Bounds on the magnetization curve of the spin-1 Heisenberg antiferromagnet on a six-coordinated tetragonal net, J = (1/2, 1, 1)

Spins 1 sit on an infinite six-coordinated tetragonal net. Its 3D cell has four sites (A1 to A4), and A4(0,0,1) is A4 shifted by (0,0,1) cells. Each cell's twelve bonds form three symmetry classes:
class 1, J₁ = 1/2: A1–A4, A1–A4(0,0,1), A2–A3, A2–A3(0,0,1) (making chains)
class 2, J₂ = 1: A1–A1(0,0,1), A2–A2(0,0,1), A3–A3(0,0,1), A4–A4(0,0,1) (making chains)
class 3, J₃ = 1: A1–A2, A1–A3(0,−1,−1), A2–A4(1,0,1), A3–A4(1,1,0) (making chains)
H = Σ J Sᵢ·Sⱼ − h Σ Sᶻᵢ counts each bond once, with ħ = 1. Bound the ground-state energy per site e at every h ≥ 0, and the field h* at which all spins become polarized.

Decimal bounds and ranges are rounded outwards (lower ends down, upper ends up), the cone's coefficient of sin²θ up and its highest h down. Gaps and the trial energy's size come from the rounded bounds.

Let c₁, c₂, c₃ be the mean of ⟨S·S⟩ over each class, and m that of ⟨Sᶻ⟩. Then e = (1/2)c₁ + c₂ + c₃ − hm. A piece with total spin T has Tᶻ ≤ T, so any rising line under its levels, plotted against T, is an operator inequality in Tᶻ. Averaged over the piece's symmetry copies, it holds for these means in any state. S₁, S₂, … are a piece's spins as listed, and a sum of spins shares its letter with its quantum number.

The bond A1–A4 has levels −2, −1, 1 at T = 0, 1, 2, so c₁ ≥ max[−2, 2m − 2, 4m − 3].
The bond A1–A1(0,0,1) likewise gives c₂ ≥ max[−2, 2m − 2, 4m − 3].
The bond A1–A2 likewise gives c₃ ≥ max[−2, 2m − 2, 4m − 3].
(a) On the square {A1, A2(0,0,1), A2, A1(0,0,1)} (opposite corners first), K = S₁+S₂, L = S₃+S₄ and T = K+L give K·L = (1/2)T(T+1) − (1/2)L(L+1) − (1/2)K(K+1). Its lowest level for each T is −6, −5, −3, 0, 4 at T = 0, 1, 2, 3, 4, and Tᶻ averages to 4m. So
  2c₂ + 2c₃ ≥ max[−6, 4m − 6, 8m − 7, 12m − 9, 16m − 12].
(b) On the triangle {A1, A4, A1(0,0,−1)}, T = S₁+S₂+S₃ gives S₁·S₂ + S₁·S₃ + S₂·S₃ = (1/2)T(T+1) − 3. Its lowest level for each T is −3, −2, 0, 3 at T = 0, 1, 2, 3, and Tᶻ averages to 3m. So
  2c₁ + c₂ ≥ max[−3, 3m − 3, 6m − 4, 9m − 6].
(c) On the four-arm star {A1, A2, A1(0,0,1), A1(0,0,−1), A3(0,−1,−1)}, K = S₂+S₃+S₄+S₅ and T = S₁+K give S₁·K = (1/2)T(T+1) − (1/2)K(K+1) − 1. Its lowest level for each T is −2, −3, −4, −5, −1, 4 at T = 0, 1, 2, 3, 4, 5, and Tᶻ averages to 5m. So
  2c₂ + 2c₃ ≥ max[−5, 20m − 17, 25m − 21].
(d) On the 5-site piece {A1, A2, A3(0,−1,−1), A4, A1(0,0,−1)}, K = S₄+S₅, L = S₂+S₃+K and T = S₁+L give 2S₁·L + S₄·S₅ = T(T+1) − L(L+1) + (1/2)K(K+1) − 4. Its lowest level for each T is −6, −8, −9, −9, −1, 9 at T = 0, 1, 2, 3, 4, 5, and Tᶻ averages to 5m. So
  3c₁ + 2c₂ + 4c₃ ≥ max[−9, 40m − 33, 50m − 41].

Minimizing e under these, with c₁ ≤ 1, c₂ ≤ 1, c₃ ≤ 1 and |m| ≤ 1, gives a broken line:
h | optimal c₁, c₂, c₃ | optimal m | e ≥
0 to 3/7 | −5/7, −11/7, −13/14 | 0 | −20/7
3/7 to 23/7 | −1/2, −5/4, −5/4 | 1/4 | −11/4 − (1/4)h
23/7 to 17/4 | −16/27, −47/54, −37/27 | 17/54 | −137/54 − (17/54)h
17/4 to 5 | −7/12, −5/6, −4/3 | 1/3 | −59/24 − (1/3)h
5 to 7 | −1/4, −1/2, −1 | 1/2 | −13/8 − (1/2)h
7 to 31/4 | 1/12, −1/6, −1/3 | 2/3 | −11/24 − (2/3)h
31/4 to 37/4 | 3/8, 0, 0 | 3/4 | 3/16 − (3/4)h
above 37/4 | 1, 1, 1 | 1 | 5/2 − h
As e is concave in h, and its slope is at least −1, only the corners need proof, each by a positive combination of the inequalities. For example:
  h = 0: e = (1/7)(2c₁ + c₂) + (5/7)(c₂ + c₃) + (1/14)(3c₁ + 2c₂ + 4c₃) ≥ −3/7 − 25/14 − 9/14 = −20/7
  h = 5: e = (1/4)(c₃ − 2m) + (3/4)(c₂ + c₃ − 4m) + (1/4)(2c₁ + c₂ − 6m) ≥ −1/2 − 21/8 − 1 = −33/8
  h = 37/4: e = (3/4)(c₂ − 4m) + (c₃ − 4m) + (1/4)(2c₁ + c₂ − 9m) ≥ −9/4 − 3 − 3/2 = −27/4

Trial states give upper bounds. In the cone state the spins have azimuth 0° at A1, 185° at A2, 85° at A3, 265° at A4, advancing by 275°, 80° and 190° per cell along the axes, and one polar angle θ. So e ≤ −2.0244 sin²θ + (5/2) cos²θ − h cos θ, which is least at cos θ ≈ 0.1105 h, up to 1.
State 1 has all spins up: c₁ = 1, c₂ = 1, c₃ = 1 and m = 1, so e ≤ 5/2 − h.

The pieces are added one at a time below. Gaps are relative to 2.024, the size of the trial energy at h = 0. The last column is what the inequalities allow once e is at most the trial energy, before that is rounded.
h | e ≥ from bonds | with (a) | with (b) | with (c) | with (d) | e ≤ | gap | m over its saturated value
0 | −5.000 | −4.000 | −3.500 | −3.125 | −2.858 | −2.024 (cone) | 41% | ≤ 0.43
2 | −5.000 | −4.000 | −3.500 | −3.313 | −3.250 | −2.245 (cone) | 50% | ≤ 0.58
4 | −5.000 | −4.250 | −3.813 | −3.813 | −3.797 | −2.908 (cone) | 44% | 0.01 to 0.73
6 | −5.500 | −5.000 | −4.625 | −4.625 | −4.625 | −4.013 (cone) | 30% | 0.20 to 0.85
8 | −6.500 | −6.000 | −5.813 | −5.813 | −5.813 | −5.560 (cone) | 13% | 0.47 to 0.96

Above h = 37/4 the lower bound equals the polarized state's energy, so h* ≤ 37/4. The cone is lower than that state up to h = 9.048. So 9.048 ≤ h* ≤ 9.250.